Gap of a valence-bond solid of spins 2, 1, 3/2 and 5/2

An infinite chain repeats the sites A, B, C, D, of spins 2, 1, 3/2, 5/2. H = Σhᵢ has P(3) on AB, P(5/2) on BC, P(3) + P(4) on CD and P(5/2) + P(7/2) + P(9/2) on DA, where P(J) projects two neighbours on total spin J. Bound the bulk gap Δ.

All bounds are rounded outwards (lower ones down, upper ones up). The percentage width comes from the printed bounds, as does the percentage after “at least”, which is rounded down.

The ground state Ω has n = 1, 1, 2, 3 spin-½ singlets on AB, BC, CD, DA, which caps J at 2, 3/2, 2, 3/2, and is unique by the AKLT argument. With x = Sᵢ·Sᵢ₊₁:
AB: J = 1, 2, 3 has x = −3, −1, 2, so h = (x + 3)(x + 1)/15
BC: J = 1/2, 3/2, 5/2 has x = −5/2, −1, 3/2, so h = (2x + 5)(x + 1)/20
CD: J = 1, 2, 3, 4 has x = −21/4, −13/4, −1/4, 15/4, so h = −(4x + 21)(4x + 13)(x − 5)/1260
DA: J = 1/2, 3/2, 5/2, 7/2, 9/2 has x = −7, −11/2, −3, 1/2, 5, so h = (x + 7)(2x + 11)(6x² − 41x + 75)/5040

Upper bounds. The single mode ΣuᵢSᵢᶻΩ is orthogonal to Ω. Sᵢᶻ raises a bond's total spin J by at most 1, so the bond costs K|uᵢ − uᵢ₊₁|², with K the product of the top J's probability, the mean squared matrix element and the first penalty. Correlations are ⟨SᵢᶻSⱼᶻ⟩ = (Sᵢ+1)(Sⱼ+1)/3 times −n/(n+2) for each bond between.
bond | J: probability | squared element | K | −n/(n+2)
AB | 1: 1/2, 2: 1/2 | 2 → 3: 14/45 | 7/45 | −1/3
BC | 1/2: 4/9, 3/2: 5/9 | 3/2 → 5/2: 3/10 | 1/6 | −1/3
CD | 1: 9/16, 2: 7/16 | 2 → 3: 32/45 | 14/45 | −1/2
DA | 1/2: 8/15, 3/2: 7/15 | 3/2 → 5/2: 6/5 | 14/25 | −3/5
For uᵢ = (−1)ⁱ a cell has energy 358/75 and squared norm 1993/87, so Δ ≤ 0.209. Optimizing a plane wave that alters Ω's matrix-product tensors on 1, 2, 3 sites (19, 66, 254 parameters, 0.2 s) gives Δ ≤ 0.206, 0.1769, 0.1749 at a phase per cell of 0. On 2 sites, waves with Sᶻ = 0, 1, 2 give 0.1769, 0.1769, 0.487.

On three sites the penalized spins of the two bonds overlap by 6j symbols. The lowest sectors of h₁ + h₂ with several states in which both bonds can be penalized:
sites | total spin | bond spins | overlaps | least nonzero level
ABC | 3/2 | 3 × 5/2 | [[√2/10]] | 50E² − 100E + 49 = 0, E = (10 − √2)/10
ABC | 5/2 | 3 × 5/2 | [[√3/5]] | 25E² − 50E + 22 = 0, E = (5 − √3)/5
ABC | 7/2 | 3 × 5/2 | [[√10/5]] | 5E² − 10E + 3 = 0, E = (5 − √10)/5
BCD | 2 | 5/2 × 3 | [[√3/5]] | 25E² − 50E + 22 = 0, E = (5 − √3)/5
BCD | 3 | 5/2 × 3,4 | [[3√5/10,√7/14]] | (E − 1)(35E² − 70E + 18) = 0, E = (35 − √595)/35
BCD | 4 | 5/2 × 3,4 | [[√3/2,1/2]] | 1
CDA | 1 | 3 × 5/2 | [[√3/5]] | 25E² − 50E + 22 = 0, E = (5 − √3)/5
CDA | 2 | 3,4 × 5/2,7/2 | [[13√14/70,3√42/70], [3√30/70,√10/70]] | 875E⁴ − 3500E³ + 4710E² − 2420E + 336 = 0, E = 0.2156
CDA | 3 | 3,4 × 5/2,7/2,9/2 | [[11√42/140,13√105/210,√210/84], [3√30/28,5√3/42,√6/84]] | (E − 1)(E − 2)(1225E² − 2450E + 1128) = 0, E = (35 − √97)/35
DAB | 3/2 | 5/2 × 3 | [[√3/5]] | 25E² − 50E + 22 = 0, E = (5 − √3)/5
DAB | 5/2 | 5/2,7/2 × 3 | [[9√7/35], [√70/35]] | (E − 1)(25E² − 50E + 12) = 0, E = (5 − √13)/5
DAB | 7/2 | 5/2,7/2,9/2 × 3 | [[3√14/14], [8√21/63], [√6/18]] | 1
DAB | 9/2 | 7/2,9/2 × 3 | [[√66/9], [√15/9]] | 1
Over all sectors, listed or not, the nonzero levels are at least 0.3675 on ABC; 0.303 on BCD; 0.2155 on CDA; 0.2788 on DAB. As H² ≥ Σ(hᵢ + hᵢ₊₁)² − Σhᵢ², and h² is at most its largest weight times h, H² ≥ γH holds with γ, set by DA, equal to 0.2155 + 0.2788 − 1, which is not positive.

Lower bounds. Let εₘ be the least nonzero level of m consecutive terms with open ends. Terms more than 1 apart commute, so their products are ≥ 0, and ‖h‖ ≤ 1. Squaring the block and adding its translates, as Knabe did, then gives Δ ≥ (mεₘ − 1)/(m − 1), which no length below makes positive. Gosset and Mozgunov's weights j(m + 1 − j) on the terms give (35/32)(ε₅ − 1/7) at m = 5. More flexibly, a semidefinite program makes Σᵢⱼhᵢhⱼ/(m − |i − j|) − γΣhᵢ/m + Y⊗1 − 1⊗Y ≥ 0 on the block, where Y acts on the excited states of m − 1 terms, within each total spin. Over all translates Y cancels and only distant products are missing, so H² ≥ γH and Δ ≥ γ.
m | largest matrix | εₘ ≥ | its total spin and sites | Gosset–Mozgunov | unknowns in Y | γ | seconds
2 | 4 | 0.2155 | 2, CDA | none | 7 | fails (≈ −0.42) | 0.05
3 | 11 | 0.2107 | 1, CDAB | none | 79 | 0.0932 | 0.2
4 | 48 | 0.1957 | 2, BCDAB | none | 911 | 0.1678 | 1
5 | 206 | 0.1962 | 0, ABCDAB | 0.0583 | – | not run | 0.3

What mattered at m = 4. Each version of that inequality is limited by a worst block state (uncertified), whose products at distance 0, 1, … add up to about the best γ, in units of its energy. With Y = 0 it has 29, 49, 17, 5% of its energy on successive terms, whereas Y forces equal shares, on average over where the block starts.
version | % of its energy in the leading parts of h | products by distance | γ
Y = 0 | DA(5/2): 45, CD(3): 29, AB(3): 17, BC(5/2): 5, the rest: 4 | 1.000, −1.130, 0.117, 0.002 | none
no products beyond distance 1 | DA(5/2): 30, CD(3): 28, AB(3): 20, BC(5/2): 18, the rest: 4 | 1.000, −1.077 | none
full | DA(5/2): 34, CD(3): 31, AB(3): 18, BC(5/2): 15, the rest: 2 | 1.000, −0.954, 0.118, 0.003 | 0.1678

So 0.1678 ≤ Δ ≤ 0.1749, a width of 4.1% of the upper bound. The bound from the best explicit u above is too high by at least 19%.